A moment bootstrap for the Hubbard model on the zigzag ladder at n = 1

Spin-½ electrons move on an infinite one-dimensional lattice. The bonds are of two types:
  α (first neighbours): j–(j+1), with t = 1
  β (second neighbours): j–(j+2), with t = 0.3
Each site has four bonds.

  H = −Σ_bonds t T_ij + Σ_sites U d_i,

with T_ij = Σ_σ (c†_iσ c_jσ + h.c.), n_i = n_i↑ + n_i↓ and d_i = n_i↑ n_i↓. Here U = 1. There is n = 1 electron per site, and e is the ground-state energy per site. Which families of operators raise the lower bound on e most?

Bounds on e are rounded outwards (lower ones down, upper ones up). Gaps and percentages come from the rounded bounds.

For any operators O_a, the matrix ⟨O_a† O_b⟩ is positive semidefinite. The expectation values (moments) of a ground state averaged over the symmetries of H obey this. So the least energy of all symmetric moments that do, and that have the given density, is a lower bound, which a sum of squares certifies. The equation of motion
  [c_2↑, H] = −0.3 [c_0↑ + c_4↑] − [c_1↑ + c_3↑] + n_2↓ c_2↑
suggests which O to try.

Positive density matrices on single bonds, kept throughout, give e ≥ −2.36200. At that optimum the amplitudes g = ⟨c†_i↑ c_j↑⟩ around a site have Σg² = 4 × 0.4977² ≈ 0.991, above Pauli's limit ⟨n↑⟩(1 − ⟨n↑⟩) = 0.500 × 0.500 ≈ 0.250. Operators are taken from windows: those of radius 0 to 3, counted in bonds, around the site 0 hold 1, 5, 9 and 13 sites. Taking as O every c_i and c†_i in the largest window gives −1.22567. That optimum has Σg² = 2 × 0.321² + 2 × 0.000² ≈ 0.206. The site is empty, spin up, spin down or doubly occupied with probabilities 0.058, 0.442, 0.442 and 0.058, for which Cauchy–Schwarz allows 0.442(√0.058 + √0.058)² ≈ 0.103, so no state has these moments. Adding b_iσ = (2n_i,−σ − 1)c_iσ gives −1.07143. With windows of radius 0, 1, 2 and 3 this bound is −2.36200, −1.11760, −1.07990 and −1.07143.

Upper bounds come from trial states. Uncorrelated sites, filled at random so as to minimize just the on-site terms, have energy 0. A Hartree–Fock state with no appreciable local spins and about equal densities on all sites gives e ≤ −1.02323. Matrix-product states of bond dimension 16, 40 and 100 give e ≤ −1.03465, −1.03961 and −1.04055. A gap is the distance from a lower bound to −1.04055, relative to the energy 1.04055 gained over the uncorrelated sites.

Each round now tries every remaining family and keeps the best. One-site operators fill the window of radius 2, and the others that of radius 1, which has 7 bonds. Here a pair i, j is a bond; a triple i, j, k is any three connected sites; l is two bonds from i; ñ_i = n_i − 1; S is the spin. Adjoints and all spin components are included. The 4-site ρ is the density matrix of the sites 0 1 2 3. A ground state also has ⟨[H, O]⟩ = 0, which is tried for number-conserving O of low degree whose equation needs no new moments. Each entry is the rise of the rounded lower bound, in percent of the distance 0.03088 from −1.07143 to the upper bound, and 0 stands for anything under 0.05.
family | new moments at first | round 1 | round 2 | round 3 | round 4 | round 5
{n_i, n_i², S_i, c†_i c_j} | 76 | 9.3 | 1.2 | 2.4 | 0 | 0
{c_i c_i, c_i c_j} | 32 | 0 | 0 | 2.5 | 0.1 | 0
ñ_i c_j | 75 | 20.9 | 8.0 | 4.3 | kept | kept
S_i c_j | 87 | 37.0 | kept | kept | kept | kept
c†_i c_j c_j | 79 | 6.4 | 4.5 | 1.5 | 2.2 | kept
S_i S_j | 15 | 0 | 0 | 0 | 0 | 0
ñ_i ñ_j | 9 | 0 | 0 | 0 | 0 | 0
ñ_i b_j | 75 | 7.8 | 1.5 | 2.4 | 0.2 | 0.1
c†_i c_j c_k | 440 | 19.6 | 13.7 | kept | kept | kept
c_i c_l | 8 | 0 | 0 | 0 | 0 | 0
4-site ρ | 451 | 26.8 | 6.2 | 3.1 | 0.5 | 0
⟨[H, O]⟩ = 0 | 0 | no equations | no equations | 1.7 | 0.3 | 0.4
Once c†_i c_j c_k is in, the gain from {c_i c_i, c_i c_j} grows from 0% to 2.5%. Once c†_i c_j c_k is in, the gain from ⟨[H, O]⟩ = 0 grows from 0% to 1.7%. Most of what 4-site ρ offered in round 1 is also supplied by S_i c_j.

In the ladder each row adds to those above it. The last columns are some uncertified means at one optimum. Sums and limits use their unrounded values.
added | moments | largest matrix | seconds for this solve alone | lower bound | gap | d_i | T_ij on α | T_ij on β | S_i·S_j on α | S_i·S_j on β | Σg² | its Cauchy–Schwarz limit
bonds only | 18 | 4 | <0.1 | −2.36200 | 127% | 0.226 | 1.991 | 1.991 | −0.411 | −0.411 | 0.991 | 0.248
c_i | 28 | 13 | <0.1 | −1.22567 | 18% | 0.058 | 1.284 | 0.000 | −0.663 | −0.233 | 0.206 | 0.103
b_i | 48 | 26 | <0.1 | −1.07143 | 3.0% | 0.179 | 1.239 | 0.038 | −0.370 | −0.131 | 0.192 | 0.230
S_i c_j | 135 | 40 | 0.1 | −1.06000 | 1.9% | 0.201 | 1.259 | 0.005 | −0.203 | 0.028 | 0.198 | 0.240
c†_i c_j c_k | 582 | 88 | 1 | −1.05578 | 1.5% | 0.207 | 1.261 | 0.006 | −0.192 | 0.022 | 0.199 | 0.243
ñ_i c_j | 636 | 102 | 2 | −1.05446 | 1.3% | 0.209 | 1.262 | 0.005 | −0.191 | 0.020 | 0.199 | 0.243
c†_i c_j c_j | 697 | 116 | 3 | −1.05378 | 1.3% | 0.210 | 1.263 | 0.004 | −0.191 | 0.020 | 0.199 | 0.244
⟨[H, O]⟩ = 0 | 697 | 116 | 2 | −1.05366 | 1.3% | 0.212 | 1.264 | 0.003 | −0.190 | 0.019 | 0.200 | 0.244
all the others at once | 1257 | 130 | 5 | −1.05361 | 1.3% | 0.212 | 1.265 | 0.003 | −0.190 | 0.019 | 0.200 | 0.244
A spin with four neighbours has Σ_j S_i·S_j ≥ −1.5. In the row 'b_i', a site holds a spin with probability 0.642, which allows −0.963, yet the sum is −1.001. The later rows respect this to 0.01.

From the bound −1.05366 after round 5, leaving out c_i costs 0.04435; b_i costs 0.00183; c†_i c_j c_k costs 0.00151; S_i c_j costs 0.00135; ñ_i c_j costs 0.00111; c†_i c_j c_j costs 0.00071; ⟨[H, O]⟩ = 0 costs 0.00012.

The gap 0.01306 of the best bound splits among the terms of H by the difference of their uncertified means:
term | coefficient per site | mean in the bound | in the best trial state | part of the gap
d_i | 1 | 0.21177 | 0.21455 | 0.0028
T_ij on α bonds | −1 | 1.26453 | 1.25421 | 0.0103
T_ij on β bonds | −0.3 | 0.00284 | 0.00299 | −0.00005

Result: −1.05361 ≤ e ≤ −1.04055, a gap of 1.3%. The best mean-field energy found, −1.02323, is too high by 0.01732 to 0.03038.